The quadrupole moment Θ_xx of cis-1,2-dichloroethylene from density matrices under an energy cap

cis-1,2-Dichloroethylene, C₂H₂Cl₂, has the SMILES Cl/C=C\Cl, whose order numbers its heavy atoms. It is held planar, with these (y, z) in Å and their images under y → −y: Cl1 (1.62, −1.25), C2 (0.67, 0.16), H on C2 (1.22, 1.09). Ĥ is the Coulomb Hamiltonian of 8 electrons (40 more are frozen) in 8 orbitals: 2a₂² 10a₁² 9b₂² 3b₁² of Hartree–Fock (RHF) in cc-pVDZ, and the lowest 4 of the 6 virtual combinations closest to the STO-3G space. Its rounded integrals define a finite-basis problem, not the continuum one. Energies are in mEh, with totals counted from E(RHF) = −995.878 Eh. The Fock levels are 2a₂ −488, 10a₁ −470, 9b₂ −454, 3b₁ −361, 3a₂ 240, 11a₁ 313, 10b₂ 402 and 12a₁ 556 (55% on H). Percentages are uncertified weights of orbitals on atoms (all H together) and, below, of vectors in excitations i → a of the RHF determinant (only the largest are listed).

ψ is the lowest of 468 ¹A₁ states (in C₂v), and A is the quadrupole moment Θ_xx, ½Σq(3x² − r²) over all charges q, about the centre of nuclear charge (in ea₀²). Operators are projected on these states. Enclose ⟨A⟩ in ψ by semidefinite programs over the 319 elements of the one- and two-electron density matrices, given the electron number N, the spin S and an upper bound U on the energy. Bounds are rounded outwards. Widths are taken from the printed bounds; other table entries, intermediate steps and diagnostics use unrounded values.

The one-electron matrix of A has the rounded eigenvalues 1.74, 2.32, 3.54, 3.81, 4.37, 5.49, 6.05, 7.96, and the nuclei and frozen electrons add −37.50. Filling the unrounded ones from either end with 4 pairs gives A₋ = −14.7 ≤ A ≤ A₊ = 10.3. Shell by shell, RHF gives −37.499 (nuclei and frozen electrons) + 2×3.233 (2a₂) + 2×5.791 (10a₁) + 2×6.044 (9b₂) + 2×2.320 (3b₁) ≈ −2.72. Every state has ⟨O†O⟩ ≥ 0 for O ~ aa (D), a†a† (Q) and a†a (G), and ⟨O†O + OO†⟩ ≥ 0 for aaa (T1) and a†aa (T2). For O ~ a†a that keep its spin and spatial symmetry, the eigenstate ψ also obeys 5 Brillouin equations ⟨[Ĥ, O]⟩ = 0 (B) and, being the lowest, stability, ⟨[O†, [Ĥ, O]]⟩ ≥ 0 (St). So ⟨A⟩ lies between the extremes of A over all density matrices that pass these tests and have ⟨Ĥ⟩ ≤ U; no gap is needed. With U = −13.48, from full CI, verified dual solutions give these intervals, whose widths are in units of 0.0244, the distance from RHF's −2.7249 to the uncertified true −2.7493:
conditions | largest block | seconds | energy ≥ | ⟨A⟩ | width
D and occupations ≤ 2 | 13 | 0.17 | −2494 | [−13.2, 9.3] | 920
DQ | 13 | 0.20 | −22.2 | [−3.40, −2.43] | 40
DQG | 18 | 0.40 | −14.02 | [−2.85, −2.65] | 8.2
DQG + B | 18 | 0.39 | −14.02 | [−2.767, −2.733] | 1.4
DQG + T1 + T2 | 132 | 8.9 | −13.504 | [−2.770, −2.728] | 1.7
DQG + T1 + T2 + B | 132 | 8.7 | −13.504 | [−2.7525, −2.7461] | 0.26

B removes 83% of the DQG width. It cannot raise the energy bound, since the relaxed set is closed under orbital rotations. T1 and T2 take the distance from that bound to U from 0.54 to 0.024, for which a square-root law predicts a width of 0.2×√(0.024/0.54) ≈ 0.042; it is 0.042. Keeping occupations between 0 and 2, DQG + B gives [−2.781, −2.706] without D, [−2.803, −2.725] without Q and [−3.26, −2.66] without G.

On states of this N and S, with the squares O†O sorted by O's spin, the DQG certificates read, with rounded multipliers, A + 2.85 ⪰ 0.0929(U − Ĥ) + squares, whose mean in ψ includes 48% from singlet G, 25% from triplet G and 13% from singlet D; and −2.65 − A ⪰ 0.0922(U − Ĥ) + squares, whose mean in ψ includes 49% from singlet G, 19% from triplet G and 14% from singlet D. DQG's extreme one-electron density matrices (uncertified) differ most in:
element | of A | at the minimum | in ψ | at the maximum
2a₂–3a₂ | 0.67 | −0.042 | −0.012 | 0.014
10a₁–12a₁ | 0.9 | −0.019 | 0.002 | 0.028
10a₁–11a₁ | 0.44 | −0.025 | −0.004 | 0.014
9b₂–10b₂ | 0.08 | −0.0004 | 0.003 | 0.007
The minimum has |⟨[Ĥ, O]⟩| = 38 for the rotation of 10a₁ into 12a₁, and a violated doublet T2 condition, led by a†(3b₁) a(3a₂) a(3b₁). The maximum has |⟨[Ĥ, O]⟩| = 40 for the rotation of 10a₁ into 12a₁, and a violated doublet T2 condition, led by a†(3b₁) a(3b₁) a(3a₂).

Looser caps give these intervals, beside the extremes over genuine states under the same cap:
cap U | all ¹A₁ states (uncertified) | DQG | DQG + B | DQG + B + St
none | – | [−14.7, 10.3] | [−14.5, 10.0] | [−12.8, 9.2]
0 (RHF) | [−3.3, −2.3] | [−3.3, −2.2] | [−2.90, −2.61] | [−2.90, −2.61]
−13.4 (CISD) | [−2.789, −2.709] | [−2.86, −2.64] | [−2.768, −2.732] | [−2.768, −2.732]
−13.48 (full CI) | [−2.761, −2.738] | [−2.85, −2.65] | [−2.767, −2.733] | [−2.767, −2.733]

Under the RHF and CISD caps, DQG + B gives a narrower interval than perfect knowledge of which density matrices belong to states would. With no cap, B and St leave 88% of DQG's interval, and B alone 98%. The RHF value, −2.72486, is first excluded by DQG + B, and DQG + T1 + T2 + B proves that correlation in this space lowers ⟨A⟩ by 0.0212 to 0.0277 ea₀². ⟨A⟩ is negative, as DQ is the first to prove.